Bound states of a network with eight attractive vertices and one lead

The wires are AB, AF, BC, BD, CI, DE, DF, EG, GH, HI, HJ, JK, JL of length 1. A half-infinite lead starts at G. A continuous ψ has the energy ∫ψ′² + Σαψ(vertex)², with α = −1 at A, C, D, E, F, H, I and K; α = 0 at B, G, J and L. Count the levels λ = −κ² below the continuum, and bound them.

Bounds on λ and κ are rounded outwards (lower ones down, upper ones up), and for the supersolution κ coth κℓ is rounded down and κ/sinh κℓ up. Percentages and factors come from the printed bounds, and are rounded up.

For given vertex values, named after the vertices, the least energy is approached with ψ linear on the wires and nearly constant on the leads:

A² + 3B² + C² + 2D² + E² + F² + 2G² + 2H² + I² + 3J² + L² − 2AB − 2AF − 2BC − 2BD − 2CI − 2DE − 2DF − 2EG − 2GH − 2HI − 2HJ − 2JK − 2JL
= (L − J)² + (A − B − F)² + (C − B − I)² + (E − D − G)² + (G − D − H)² + 2(J − H/2 − K/2)² − (1/2)(K + H)² + (H − D − I)² − (I + B + D)² + 2(B − F/2)² − (1/2)(F + 2D)² + 2D².

With three negative squares, there are exactly three negative levels.

Cutting every wire at its midpoint lowers all levels, and forcing ψ = 0 at a vertex's neighbours raises the lowest. Either way, each attractive vertex is left at the centre of a star, whose κ solves one equation.

vertex | cut star | pinned star
A, C, E, F, I | κ[2 tanh(κ/2)] = 1, κ ≤ 1.044 | unbound: Σ1/ℓ = 2 ≥ 1
D, H | κ[3 tanh(κ/2)] = 1, κ ≤ 0.84 | unbound: Σ1/ℓ = 3 ≥ 1
K | κ[tanh(κ/2)] = 1, κ ≤ 1.544 | unbound: Σ1/ℓ = 1 ≥ 1

So λ₁ ≥ −2.39. No pinned star binds, though the network does.

For given vertex values, the least energy plus κ²∫ψ² is a quadratic form. Its matrix Q has the diagonal α + κ×(leads) + Σκ coth κℓ and the off-diagonals −κ/sinh κℓ. At κ = 0.94, (κ coth κℓ, κ/sinh κℓ) is (1.278, 0.867) for ℓ = 1. Rounded down and applied to (13, 9, 16, 10, 10, 13, 7, 18, 19, 32, 100, 22), Q gives

A: 1.556×13 − 0.867×(9 + 13) = 1.154
B: 3.834×9 − 0.867×(13 + 16 + 10) = 0.693
C: 1.556×16 − 0.867×(9 + 19) = 0.62
D: 2.834×10 − 0.867×(9 + 10 + 13) = 0.596
E: 1.556×10 − 0.867×(10 + 7) = 0.821
F: 1.556×13 − 0.867×(13 + 10) = 0.287
G: 3.496×7 − 0.867×(10 + 18) = 0.196
H: 2.834×18 − 0.867×(7 + 19 + 32) = 0.726
I: 1.556×19 − 0.867×(16 + 18) = 0.086
J: 3.834×32 − 0.867×(18 + 100 + 22) = 1.308
K: 0.278×100 − 0.867×32 = 0.056
L: 1.278×22 − 0.867×32 = 0.372

Such a positive vector with no negative row (a supersolution) makes Q positive semidefinite, so λ₁ ≥ −0.8836. In general Q has one negative pivot for each level below −κ². Take the pivots from A to L.

At κ = 0.931 they are 1.55, 3.33, 1.32, 2.56, 1.25, 0.474, 2.75, 2.55, 0.586, 3.36, 0.049, 0.016, and at 0.93 the negative one is L's −0.0092, so −0.8668 ≤ λ₁ ≤ −0.8649.
At κ = 0.845 they are 1.45, 3.14, 1.20, 2.38, 1.12, 0.162, 1.96, 2.28, −0.209, 4.25, 0.041, 0.186, and at 0.844 the negative ones are I's −0.24 and L's −0.0082, so −0.7141 ≤ λ₂ ≤ −0.7123.
At κ = 0.545 they are 1.19, 2.53, 0.836, 1.78, 0.685, −1.70, 2.02, 1.84, −0.026, 10.2, 0.0082, 0.043, and at 0.544 the negative ones are F's −1.7, I's −0.029 and L's −3.5, so −0.2971 ≤ λ₃ ≤ −0.2959.

Against those upper bounds, κ² of the deepest cut stars overstates the binding energies by at most a factor of 2.8, 54% and a factor of 3.7, and the supersolution, with κ set just above the numerical ground state's, overstates the first by at most 2.2%.

With R the inverse of the zero-energy form's matrix, changing one α by −1/Rᵥᵥ makes that form singular, and a level passes through zero.

vertex | α | Rᵥᵥ | the count becomes
A | −1 | 3/2 | 4 for α < −5/3
B | 0 | 1/2 | 4 for α < −2
C | −1 | 1/2 | 4 for α < −3
D | −1 | 1/2 | 4 for α < −3
E | −1 | 13/2 | 4 for α < −15/13 ≈ −1.15
F | −1 | 0 | 3 for every α
G | 0 | 3 | 4 for α < −1/3
H | −1 | 1/2 | 4 for α < −3
I | −1 | −1 | 2 for α ≥ 0
J | 0 | 0 | 3 for every α
K | −1 | −3/2 | 2 for α ≥ −1/3
L | 0 | 1 | 4 for α < −1